The saturation field of a spin-(3/2, ½) Heisenberg strip with two sites and two triangles per cell

Each cell n ∈ ℤ has spins aₙ and bₙ of lengths 3/2 and ½ (ħ = 1), and

H = H₀ − h Sᶻ_total, with H₀ = Σₙ [2 (aₙ·bₙ + bₙ·aₙ₊₂) + aₙ·aₙ₊₁ + aₙ·aₙ₊₂].

Bracket h_sat, the least h at which the polarized state is a ground state.

Upper bounds are rounded up.

The polarized state has ⟨H₀⟩ = 2 × 2 × 3/4 + 2 × 9/4 = 7.5 per cell. A magnon (one spin lowered by a step) of momentum k costs an eigenvalue of h + T, where the Hermitian matrix T has

T_aa = −8 + 3 cos k + 3 cos 2k, T_bb = −6, T_ab = √3 (1 + e^(−2ik)).

With u = cos k, det(h + T) = h² + 6u²h + 3uh − 17h − 48u² − 18u + 66. This is h(h − 8) at k = 0 and h² − 14h + 36 at k = π. Over all k, the largest root in h occurs at k ≈ 0.627π. Below it a magnon lowers the energy, so h_sat ≥ h₁ = (155 + √921)/16 ≈ 11.584249.

For each spin let ν = s − Sᶻ and β = S⁺/√(2s). Then, summing the quadratic form over sites, H = const + β†(h + T)β + V, with

V = Σₙ [2 [ν(aₙ)ν(bₙ) + ν(bₙ)ν(aₙ₊₂)] + ν(aₙ)ν(aₙ₊₁) + ν(aₙ)ν(aₙ₊₂) + (h − 8) ν(aₙ)(ν(aₙ) − 1)/3].

Every part is nonnegative at h₁, so h_sat = h₁ exactly.

For comparison, H is the sum of the translates of

K = a₁·b₁ + a₂·b₂ + 2 b₁·a₃ + (1/2) (a₁·a₂ + a₂·a₃) + a₁·a₃ − h[(1/3) (aᶻ₁ + aᶻ₂ + aᶻ₃) + (1/2) (bᶻ₁ + bᶻ₂)],

whose polarized state lies below all its states with 1, 2, 3 and 4 magnons beyond h ≈ 14.6202, 12.852, 11.248 and 9.460 respectively (no larger number needs more than the highest of these), so h_sat ≤ 14.621. Adding to K the best terms that cancel between translates gives 11.58425.

With coupling g on aₙ·aₙ₊₁ + aₙ·aₙ₊₂, the cluster b₁…a₄ confirms each h₁ as h_sat to 0.00001:

g | h₁ | reached at
−1 | 8 | k = 0
0.25 | (19 + √217)/4 ≈ 8.4327 | k = π
0.5 | 9 | k = π
1.5 | 16.1476 | k ≈ 0.593π
2 | (111 + √3073)/8 ≈ 20.8043 | k ≈ 0.586π
3 | 30.1569 | k ≈ 0.583π